Freezing one spin at a time: a lower bound for a C₁₂H₁₀ hydrocarbon with one pentagon and one hexagon in the Hubbard model

The molecule is C₁₂H₁₀, with the SMILES C=C1C=C2C(=C)C=CC(=C)C2=C1. Its 12 carbons, numbered in that order, have one π orbital each, and the 13 bonds are 1–2–3–4–5–6, 7–8–9–10, 11–12, 2–12, 4–11, 5–7 and 9–11. The Hamiltonian is H = −Σ tᵢⱼhᵢⱼ + U Σ nᵢ↑nᵢ↓, where hᵢⱼ = Σσ (c†ᵢσ cⱼσ + h.c.) hops along a bond. The hopping tᵢⱼ is 1.1 on 1–2, 3–4, 5–6, 7–8, 9–10 and 11–12, and 0.9 on the other bonds, with U = 1.

We bound E₀, the lowest energy of this finite lattice model with 12 π electrons, from below using only 12×12 matrices.

Bounds are rounded outwards (lower ones down, upper ones up), unless marked “about”. Gaps and percentages come from the printed numbers.

The Hückel levels are −2.370, −1.752, −1.561, −1.042, −0.617, −0.495, 0.337, 0.533, 1.397, 1.424, 1.897 and 2.247, so 12 free electrons close a shell below a gap of 0.832. Minimizing the one-body part and the interaction separately gives about −15.67. From above, the best determinant found gives −12.660 and a Lanczos vector of spin 0 over 853,776 determinants gives E₀ ≤ −12.901, a correlation energy of 0.241.

Every multiplet has a state with six electrons of each spin. Write H = H↑ + H↓, where H↑ has the up spins' one-body terms and half of the interaction. The down electrons don't move in H↑ (a Falicov–Kimball model), so its minimum is found by freezing them on six atoms, raising those by 0.5, and filling the lowest six levels. H↓ has the same minimum. There are 924 patterns, in 472 symmetry classes, and all were bounded in interval arithmetic in 0.04 s. These are the lowest eight and the highest two. A bond is cut if just one of its ends holds a frozen electron.

frozen on | equivalent patterns | bonds cut | moving electrons there | energy ≥
{1, 3, 5, 8, 10, 11} | 2 | 12 | 2.27 | −6.5397
{1, 3, 6, 7, 9, 12} | 2 | 11 | 2.33 | −6.5228
{1, 3, 5, 7, 9, 12} | 2 | 11 | 2.34 | −6.5204
{1, 3, 6, 7, 9, 11} | 2 | 10 | 2.35 | −6.5177
{1, 3, 5, 8, 9, 11} | 2 | 10 | 2.37 | −6.5149
{1, 4, 6, 7, 9, 11} | 2 | 9 | 2.37 | −6.5142
{1, 3, 5, 7, 9, 11} | 2 | 10 | 2.37 | −6.5137
{1, 3, 5, 7, 10, 11} | 2 | 10 | 2.37 | −6.5126
{3, 4, 7, 8, 11, 12} | 1 | 6 | 2.92 | −6.3302
{3, 4, 5, 6, 11, 12} | 2 | 4 | 2.95 | −6.3233

With {1, 3, 5, 8, 10, 11} frozen, the filled levels are −2.153, −1.556, −1.330, −0.822, −0.402 and −0.277, and the next is 0.723. No pattern cuts more than its 12 bonds. Before rounding, the filled levels add up to the table's first energy, so E₀ ≥ 2×(−6.5397) = −13.0794. That closes 94% of the distance from −15.67 to the upper bound and leaves 74% of the correlation energy.

Nothing yet makes the frozen and the moving electrons share one density, as the two spins do at Sᶻ = 0 in any multiplet. Adding Σ wᵢ(nᵢ↑ − nᵢ↓) to H↑ and subtracting it from H↓ leaves H unchanged, and keeps the halves mirror images. A moving electron now pays wᵢ and a frozen one −wᵢ. The table gives mean densities per spin and atom for the pattern above, each rounded on its own, and tuned values of w, with w₁ = 0.

equivalent atoms | frozen | moving | trial state | w
1 | 1 | 0.30 | 0.43 | 0
2 | 0 | 0.59 | 0.50 | 0.05
3, 12 | 1/2 | 0.52 | 0.52 | 0.11
4, 11 | 1/2 | 0.53 | 0.51 | 0.09
5, 9 | 1/2 | 0.50 | 0.50 | 0.08
6, 10 | 1/2 | 0.51 | 0.50 | 0.08
7, 8 | 1/2 | 0.50 | 0.50 | 0.09

lowest patterns now | bonds cut | filled levels' sum ≥ | Σw over the pattern | energy ≥
{2, 3, 5, 8, 10, 11} | 12 | −6.0083 | 0.5 | −6.5083
{1, 3, 6, 7, 9, 12} | 11 | −6.0346 | 0.47 | −6.5046
{3, 4, 6, 7, 9, 12} | 11 | −5.9443 | 0.56 | −6.5043
{1, 3, 5, 7, 9, 12} | 11 | −6.0329 | 0.47 | −6.5029
{3, 4, 5, 8, 10, 11} | 8 | −5.9625 | 0.54 | −6.5025
{1, 3, 5, 8, 10, 11} | 12 | −6.0501 | 0.45 | −6.5001

So E₀ ≥ 2×(−6.5083) = −13.0166, and the gap shrinks by 35%, to 48% of the correlation energy. For other U and electron numbers N the same steps give:

U | N | a lowest pattern at w = 0 | bonds cut | E₀ ≥ | with tuned w | E₀ ≤ (determinant)
−4 | 12 | {2, 3, 5, 8, 10, 11} | 12 | −32.255 | −32.197 | −29.742
0.5 | 12 | {1, 3, 5, 8, 10, 11} | 12 | −14.293 | −14.260 | −14.165
2 | 12 | {1, 3, 5, 8, 10, 11} | 12 | −11.073 | −10.980 | −9.667
4 | 12 | {1, 3, 5, 8, 10, 11} | 12 | −8.255 | −8.203 | −5.710
8 | 12 | {1, 3, 5, 8, 10, 11} | 12 | −5.231 | −5.221 | −2.984
16 | 12 | {1, 3, 5, 8, 10, 11} | 12 | −2.897 | −2.896 | −1.509
1 | 10 | {1, 6, 7, 8, 10} | 5 | −13.258 | −12.927 | −12.583
1 | 14 | {2, 4, 5, 6, 7, 8, 9} | 7 | −11.463 | −11.181 | −10.843